The mean radius and kinetic energy of a donor with a central-cell attraction, for l = 1

One particle moves in the 3D continuum with H = −½∇² + V, where V = −1/r − exp(−r/2)/(4r). Its lowest state with angular momentum l = 1 is ψ, with energy E₀. Enclose the mean radius ⟨r⟩ and the kinetic energy ⟨T⟩, using trial functions that are r exp(−κr) times a polynomial of n terms. Bounds are rounded outwards. Widths are taken from the printed bounds; other table entries, intermediate steps and diagnostics use unrounded values.

The bound τ is rounded up, except where it multiplies another number. The table's energies E and the margin after “within” are rounded up too.

The exponential is at most 1, so V ≥ −5/(4r), and the second l = 1 level is at least that Coulomb problem's, β = −25/288.

Take the radial trial function φ = g = r exp(−3r/5). Averages over the density g²r² are [rᵏ exp(−μr)] = (324/3125)(k + 4)!/(6/5 + μ)^(k + 5). Hφ = hg, with h = 1/(5r) − 9/50 − exp(−r/2)/(4r). So E = [h] ≈ 3/50 − 9/50 − 0.01862047 ≈ −0.13862, and [h²] ≈ 3/625 − 27/1250 + 81/2500 − 0.004220639 + 0.006703368 + 81/66550 ≈ 0.0192999, which before rounding leaves the variance σ² ≈ 8.4225×10⁻⁵. By Temple and Eckart, φ's angle to ψ has tan θ ≤ τ = σ/(β − E) = 0.0091774/0.051815 ≈ 0.17712.

A small angle alone does not bound an unbounded A. But expanding ⟨ψ|A|φ⟩ about either state shows that their means differ by at most τ(Δ + Δ_ψ), where Δ and Δ_ψ are the standard deviations of A in φ and ψ. For A = r, φ has ⟨A⟩ = 25/6 ≈ 4.167 and ⟨A²⟩ = 125/6, so Δ = 1.863. The gap limits ψ's spread: Aψ's excited part has the energy ½⟨A′²⟩, so Δ_ψ² ≤ ⟨A′²⟩/(2(β − E)) ≤ 3.107². So ⟨A⟩ ≤ 4.167 + 0.1771×(1.863 + 3.107) ≈ 5.05. From below, A ≥ 0 is enough (Weinhold): ⟨A⟩ ≥ ⟨ψ|A|φ⟩²/4.167 ≥ (4.167 − 0.1771×1.863)²/(4.167(1 + τ²)) ≈ 3.425.

Take A = T. For l = 1, the kinetic energy T obeys T/2 − 5/(4r) ≥ −25/64, so T ≤ 2(H + 25/64). The error δ = φ − ψ cos θ has ‖δ‖² ≤ τ²/(1 + τ²) = 0.03042 and, by Temple, ⟨δ|H − E₀|δ⟩ = E − E₀ ≤ σ²/(β − E) = 0.00163. So ⟨δ|T|δ⟩ ≤ 2(0.00163 + 0.0304×0.2520) ≈ 0.0186. In φ, ⟨A⟩ = 9/50 = 0.18, and since √⟨A⟩ is a norm, cos θ √⟨A⟩ in ψ is within 0.137 of 0.4243. That gives [0.082, 0.325].

Each row takes the round κ with the least τ, in a range set by a numerical estimate of ⟨r⟩, with round coefficients up to n = 2 and Ritz vectors beyond, all evaluated in exact rationals. The times leave out the search:
n | κ | ms | E | σ | τ | ⟨r⟩ in φ | in ψ | ⟨T⟩ in φ | in ψ
1 | 3/5 | 0.3 | −0.138620 | 0.00918 | 0.178 | 4.167 | [3.42, 5.05] | 0.1800 | [0.082, 0.325]
2 | 3/5 | 0.8 | −0.139056 | 0.00711 | 0.137 | 4.297 | [3.72, 4.98] | 0.1691 | [0.093, 0.272]
3 | 5/8 | 2 | −0.139287 | 0.00129 | 0.0246 | 4.478 | [4.37, 4.61] | 0.1592 | [0.144, 0.175]
4 | 5/8 | 3 | −0.139287 | 0.00103 | 0.0197 | 4.477 | [4.39, 4.58] | 0.1592 | [0.147, 0.172]
6 | 2/3 | 4 | −0.139287 | 0.000103 | 0.00197 | 4.477 | [4.469, 4.488] | 0.1592 | [0.1579, 0.1605]
8 | 3/4 | 8 | −0.139287 | 1.54×10⁻⁵ | 0.000294 | 4.4774 | [4.4762, 4.4790] | 0.15921 | [0.15902, 0.15940]
12 | 3/4 | 15 | −0.139287 | 1.60×10⁻⁷ | 3.05×10⁻⁶ | 4.477414 | [4.477401, 4.477430] | 0.1592112 | [0.1592092, 0.1592131]

The last intervals are 0.00065% and 0.0024% of their middles wide. Finite differences (uncertified) give ⟨r⟩ = 4.477 and ⟨T⟩ = 0.1592, and the rest of the spectrum from −0.059, so β keeps 65% of the gap. The worked φ's true tan θ is 0.081, against 0.18. For ⟨r⟩, the true Δ_ψ is 2.05, against the last row's bound of 3.09.